A moment bootstrap for the extended Hubbard model on a chain with four-rings and five sites per cell at n = 1

Spin-½ electrons move on an infinite one-dimensional lattice with sites A, B, C, D and E in each cell. Each cell's bonds, with the far end's cell offset in brackets, are of four types:
  α: A–B, A–C
  β: B–D, B–E, C–D, C–E
  γ: A–A(1)
  δ: B–C(1)
Coordination numbers are 4 for A, B and C, and 2 for D and E.

  H = Σ_bonds [−t T_ij + V q_i q_j] + Σ_sites (U/2) q_i²,

with T_ij = Σ_σ (c†_iσ c_jσ + h.c.) and q_i = n_i − 1. Here t = 1, V = 1.5 and U = 1. There is n = 1 electron per site, and e is the ground-state energy per site. Which families of operators raise the lower bound on e most?

Bounds on e are rounded outwards (lower ones down, upper ones up). Gaps and percentages come from the rounded bounds.

For any operators O_a, the matrix ⟨O_a† O_b⟩ is positive semidefinite. The expectation values (moments) of a ground state averaged over the symmetries of H, particle–hole included, obey this. So the least energy of all symmetric moments that do, and that have the given density, is a lower bound, which a sum of squares certifies. Sites are named by position, so B1 is site B of cell 1. The equations of motion
  [c↑(A1), H] = −[c↑(A0) + c↑(B1) + c↑(C1) + c↑(A2)] + (n↓(A1) − ½) c↑(A1) + 1.5 [q(A0) + q(B1) + q(C1) + q(A2)] c↑(A1),
  [c↑(B0), H] = −[c↑(A0) + c↑(D0) + c↑(E0) + c↑(C1)] + (n↓(B0) − ½) c↑(B0) + 1.5 [q(A0) + q(D0) + q(E0) + q(C1)] c↑(B0),
  [c↑(D0), H] = −[c↑(B0) + c↑(C0)] + (n↓(D0) − ½) c↑(D0) + 1.5 [q(B0) + q(C0)] c↑(D0)
suggest which O to try.

Positive density matrices on single bonds, kept throughout, give e ≥ −4.2881. At that optimum the amplitudes g = ⟨c†_i↑ c_j↑⟩ around site A have Σg² = 4 × 0.4793² ≈ 0.919, above Pauli's limit ⟨n↑⟩(1 − ⟨n↑⟩) = 0.500 × 0.500 ≈ 0.250. Operators are taken from windows: those of radius 0 to 2, counted in bonds, around the sites B0 C1 hold 2, 8 and 12 sites. Taking as O every c_i and c†_i in the largest window gives −3.1589. That optimum has Σg² = 2 × 0.182² + 2 × 0.278² ≈ 0.221. The site is empty, spin up, spin down or doubly occupied with probabilities 0.458, 0.042, 0.042 and 0.458, for which Cauchy–Schwarz allows 0.042(√0.458 + √0.458)² ≈ 0.077, so no state has these moments. Adding b_iσ = (2n_i,−σ − 1)c_iσ gives −2.7291. With windows of radius 0, 1 and 2 this bound is −4.2881, −2.9371 and −2.7291.

Upper bounds come from trial states. Uncorrelated sites, filled at random so as to minimize just the on-site terms, have energy 0. A Hartree–Fock state in a doubled cell (densities that differ by up to 1.85 on equivalent sites) gives e ≤ −2.2824. Matrix-product states of bond dimension 16, 40 and 100 give e ≤ −2.2787, −2.2835 and −2.2836. A gap is the distance from a lower bound to −2.2836, relative to the energy 2.2836 gained over the uncorrelated sites.

Each round now tries every remaining family and keeps the best. One-site operators fill the window of radius 2, and the others that of radius 1, which has 8 bonds. Here a pair i, j is a bond; l is two bonds from i; S is the spin. Adjoints and all spin components are included. The 4-site ρ is the density matrix of the sites A0 B0 A1 C1 and B0 C0 D0 E0. A ground state also has ⟨[H, O]⟩ = 0, which is tried for number-conserving O of low degree whose equation needs no new moments. Each entry is the rise of the rounded lower bound, in percent of the distance 0.4455 from −2.7291 to the upper bound, and 0 stands for anything under 0.05.
family | new moments at first | round 1 | round 2 | round 3 | round 4 | round 5 | round 6
{n_i, n_i², S_i, c†_i c_j} | 114 | 37.2 | 4.3 | 2.9 | kept | kept | kept
{c_i c_i, c_i c_j} | 39 | 0 | 0 | 0 | 1.5 | 0 | 0
q_i c_j | 71 | 71.7 | kept | kept | kept | kept | kept
S_i c_j | 82 | 10.8 | 5.3 | 2.1 | 3.1 | kept | kept
c†_i c_j c_j | 67 | 4.2 | 2.9 | 2.3 | 2.6 | 0.3 | 0.2
S_i S_j | 24 | 0 | 0 | 0 | 0.9 | 0 | 0
S_i b_j | 82 | 11.5 | 1.7 | 0.9 | 0.3 | 0.2 | 0.2
c_i c_l | 50 | 0 | 0 | 0 | 0 | 0 | 0
S_i c_l | 145 | 0.4 | 1.4 | 0.7 | 0.4 | 0.2 | 0.2
4-site ρ | 416 | 39.0 | 11.5 | kept | kept | kept | kept
⟨[H, O]⟩ = 0 | 0 | no equations | 0 | 1.2 | 1.5 | 0.3 | kept
Once {n_i, n_i², S_i, c†_i c_j} is in, the gain from {c_i c_i, c_i c_j} grows from 0% to 1.5%. Once 4-site ρ is in, the gain from ⟨[H, O]⟩ = 0 grows from 0% to 1.2%. Most of what {n_i, n_i², S_i, c†_i c_j} offered in round 1 is also supplied by q_i c_j. Most of what 4-site ρ offered in round 1 is also supplied by q_i c_j.

In the ladder each row adds to those above it. The last columns are some uncertified means at one optimum. Sums and limits use their unrounded values.
added | moments | largest matrix | seconds for this solve alone | lower bound | gap | T_ij on α | T_ij on β | q_i q_j on β | T_ij on γ | T_ij on δ | Σg² | its Cauchy–Schwarz limit
bonds only | 27 | 4 | <0.1 | −4.2881 | 88% | 1.917 | 1.917 | −0.642 | 1.917 | 1.917 | 0.919 | 0.230
c_i | 35 | 12 | <0.1 | −3.1589 | 38% | 0.730 | 0.856 | −0.930 | 1.111 | 1.022 | 0.221 | 0.077
b_i | 58 | 24 | <0.1 | −2.7291 | 20% | 0.501 | 0.838 | −0.810 | 0.928 | 0.671 | 0.139 | 0.154
q_i c_j | 129 | 40 | <0.1 | −2.4096 | 5.5% | 0.407 | 0.678 | −0.828 | 0.614 | 0.396 | 0.068 | 0.100
4-site ρ | 525 | 40 | 0.6 | −2.3585 | 3.3% | 0.410 | 0.590 | −0.824 | 0.579 | 0.435 | 0.063 | 0.097
{n_i, n_i², S_i, c†_i c_j} | 605 | 41 | 0.7 | −2.3458 | 2.7% | 0.414 | 0.580 | −0.826 | 0.542 | 0.416 | 0.058 | 0.088
S_i c_j | 672 | 56 | 0.9 | −2.3322 | 2.1% | 0.403 | 0.568 | −0.833 | 0.526 | 0.400 | 0.055 | 0.088
⟨[H, O]⟩ = 0 | 672 | 56 | 0.6 | −2.3307 | 2.1% | 0.379 | 0.561 | −0.840 | 0.526 | 0.400 | 0.053 | 0.084
S_i c_l | 850 | 80 | 1 | −2.3296 | 2.0% | 0.371 | 0.560 | −0.841 | 0.529 | 0.397 | 0.052 | 0.084
all the others at once | 1198 | 112 | 2 | −2.3276 | 1.9% | 0.366 | 0.560 | −0.840 | 0.527 | 0.399 | 0.052 | 0.083
A spin with four neighbours has Σ_j S_i·S_j ≥ −1.5. In the row 'b_i', site A holds a spin with probability 0.190, which allows −0.285, yet the sum is −0.314. The later rows respect this to 0.01 at that site.

From the bound −2.3296 after round 6, leaving out q_i c_j costs 0.1014; c_i costs 0.0671; 4-site ρ costs 0.0281; {n_i, n_i², S_i, c†_i c_j} costs 0.0147; S_i c_j costs 0.0079; b_i costs 0.0050; ⟨[H, O]⟩ = 0 costs 0.0017; S_i c_l costs 0.0011.

The gap 0.0440 of the best bound splits among the terms of H by the difference of their uncertified means:
term | coefficient per site | mean in the bound | in the best trial state | part of the gap
q_i² on A | 0.1 | 0.9081 | 0.9249 | 0.002
q_i² on B and C | 0.2 | 0.8850 | 0.8941 | 0.002
q_i² on D and E | 0.2 | 0.9176 | 0.9263 | 0.002
T_ij on α bonds | −0.4 | 0.3660 | 0.3494 | 0.007
q_i q_j on α bonds | 0.6 | −0.8255 | −0.8334 | −0.005
T_ij on β bonds | −0.8 | 0.5595 | 0.5244 | 0.028
q_i q_j on β bonds | 1.2 | −0.8401 | −0.8539 | −0.017
T_ij on γ bonds | −0.2 | 0.5274 | 0.4008 | 0.025
q_i q_j on γ bonds | 0.3 | −0.8553 | −0.8697 | −0.004
T_ij on δ bonds | −0.2 | 0.3990 | 0.3684 | 0.006
q_i q_j on δ bonds | 0.3 | −0.7988 | −0.8053 | −0.002

Result: −2.3276 ≤ e ≤ −2.2836, a gap of 1.9%.